Contact forces on a line: energy bounds for AAAAABB with masses 1 : 2

Particles on a continuous line, at zero total momentum, have H = Σpᵢ²/2mᵢ − Σgᵢⱼ δ(xᵢ − xⱼ), with ħ = 1, masses m_A = 1 and m_B = 2, and couplings g_AA = 2, g_AB = 1 and g_BB = 0. Like particles are bosons. Bound the bottom E of the spectrum of AAAAABB, and test its stability.

Bounds given as decimals are rounded outwards (lower ones down, upper ones up), and decimal values of ε down. Percentages come from the printed numbers.

Pairs. If the kinetic energy is shared out as Σaᵢⱼpᵢⱼ², with pᵢⱼ conjugate to xᵢ − xⱼ, each attractive pair contributes at least −g²/4a. With μ the reduced mass, the naive a = 1/(12μ) drops the pairs' overall motion, and Hall and Post's a = (mᵢ + mⱼ)/(2μΣm) does not. Their optimized version also mixes spectators' momenta into each pᵢⱼ (particles are numbered alphabetically). Percentages are gaps to the best upper bound, relative to its size.
The attractive pairs AA and AB get a = (1/6, 1/8) and E ≥ 10 × (−6) + 10 × (−2) = −80 (138%), or a = (2/9, 1/4) and E ≥ 10 × (−9/2) + 10 × (−1) = −55 (64%). With p₁₂ = (p₁ − p₂)/2 and p₁₆ = (p₁ − p₆)/2 + (1/26)(p₂ + p₃ + p₄ + p₅ + p₇), the shares can be a = (0.3413, 0.1721), rounded down, and E ≥ −43.83 (30%).

Orderings. Cut space into the orderings of the particles, and split each contact's g into shares y and y′ for the two orderings that meet there. In one ordering, give the particles numbers u that step up by y from left to right. Completing the squares |∂ᵢΨ + 2mᵢuᵢΨ|², with Σmu shifted to 0, absorbs those shares and leaves the energy ε = −2[Σmu² − (Σmu)²/Σm], so E ≥ min ε. One choice is y = g/2. Another is Barta's, 2mᵢuᵢ = −∂ᵢ ln ψ for ψ = exp(−Σκᵢⱼ|xᵢ − xⱼ|) with κ = μg, and then ε is ψ's local energy. Mirror images are counted together.
Here κ = 1 (AA), 2/3 (AB) and 0 (BB).
ordering | ε for y = g/2 | 2mu from ψ | its ε
AAAAABB | −430/9 | −16/3, −10/3, −4/3, 2/3, 8/3, 10/3, 10/3 | −30
AAAABAB | −358/9 | −16/3, −10/3, −4/3, 2/3, 2, 4, 10/3 | −98/3
AAAABBA | −30 | −16/3, −10/3, −4/3, 2/3, 2, 2, 16/3 | −334/9
AAABAAB | −38 | −16/3, −10/3, −4/3, 2/3, 2, 4, 10/3 | −302/9
AAABABA | −238/9 | −16/3, −10/3, −4/3, 2/3, 2, 2, 16/3 | −38
AAABBAA | −190/9 | −16/3, −10/3, −4/3, 2/3, 2/3, 10/3, 16/3 | −122/3
AABAAAB | −382/9 | −16/3, −10/3, −2/3, 0, 2, 4, 10/3 | −98/3
AABAABA | −262/9 | −16/3, −10/3, −2/3, 0, 2, 2, 16/3 | −334/9
AABABAA | −22 | −16/3, −10/3, −2/3, 0, 2/3, 10/3, 16/3 | −358/9
ABAAAAB | −478/9 | −16/3, −2, −2, 0, 2, 4, 10/3 | −30
ABAAABA | −38 | −16/3, −2, −2, 0, 2, 2, 16/3 | −310/9
BAAAAAB | −70 | −10/3, −4, −2, 0, 2, 4, 10/3 | −230/9
Halving is limited by BAAAAAB, where u = (0, 1/2, 3/2, 5/2, 7/2, 9/2, 5) and E ≥ −2[365/4 − (45/2)²/9] = −70 (108%). Barta's choice is limited by AAABBAA, and gives E ≥ −122/3 (21%).

Best shares. Maximizing min ε, with y + y′ ≥ g at each contact, is a convex problem, whose solution is rounded here. The last column compares its multipliers with the orderings' probabilities in the best one-term trial state, each rounded so that they add up to 1.
ordering | y | ε | probability
AAAAABB | 1, 1, 1, 1, −0.24, 0 | −33.77 | 0.097 / 0.105
AAAABAB | 1, 1, 1, 0.23, 1.24, −0.664 | −33.79 | 0.097 / 0.100
AAAABBA | 1, 1, 1, 0.254, 0, 1.664 | −33.79 | 0.093 / 0.084
AAABAAB | 1, 1, 0.71, 0.77, 1, −0.674 | −33.77 | 0.097 / 0.100
AAABABA | 1, 1, 0.726, 0.746, −0.199, 1.674 | −33.78 | 0.095 / 0.084
AAABBAA | 1, 1, 0.729, 0, 1.199, 1 | −33.78 | 0.092 / 0.080
AABAAAB | 1, 1.196, 0.29, 1, 1, −0.685 | −33.78 | 0.097 / 0.102
AABAABA | 1, 1.206, 0.274, 1, −0.204, 1.685 | −33.76 | 0.096 / 0.086
AABABAA | 1, 1.204, 0.271, 0.271, 1.204, 1 | −33.80 | 0.047 / 0.041
ABAAAAB | 1.688, −0.196, 1, 1, 1, −0.693 | −33.79 | 0.095 / 0.108
ABAAABA | 1.693, −0.206, 1, 1, −0.206, 1.693 | −33.79 | 0.048 / 0.046
BAAAAAB | −0.688, 1, 1, 1, 1, −0.688 | −33.78 | 0.046 / 0.064
So E ≥ −33.80, and with six decimals in y, E ≥ −33.78 (0.54%, 0.1 s).

Upper bounds. The state exp(−Σ c × gap between neighbours) is continuous if each rate c depends only on the two groups that the gap separates, and an ordering then has weight Π1/c, as does its mirror image.
Barta's ψ has c = 16/3 (A|AAAABB), 10/3 (B|AAAAAB), 26/3 (AA|AAABB), 22/3 (AB|AAAAB), 20/3 (BB|AAAAA), 10 (AAA|AABB), 28/3 (AAB|AAAB) and 28/3 (ABB|AAAA), and the weighted mean of its ε gives E ≤ −33.02. Rates (5.2, 4.4, 8.5, 8, 7.6, 10, 9.8, 9.8) give −33.51, and a sum of six such terms gives −33.60 (11 s).

Result. The same method bounds the fragments, whose energies are the break-up thresholds. For the whole cluster, −33.78 ≤ E ≤ −33.60. The thresholds obey E(AAAAAB) ≥ −26.67, E(AAAAA) + E(BB) ≥ −20.00, E(AAAABB) ≥ −19.03 and E(AAAAB) + E(AB) ≥ −14.67, and the rest are no lower than the last, so AAAAABB is stable by at least 6.9.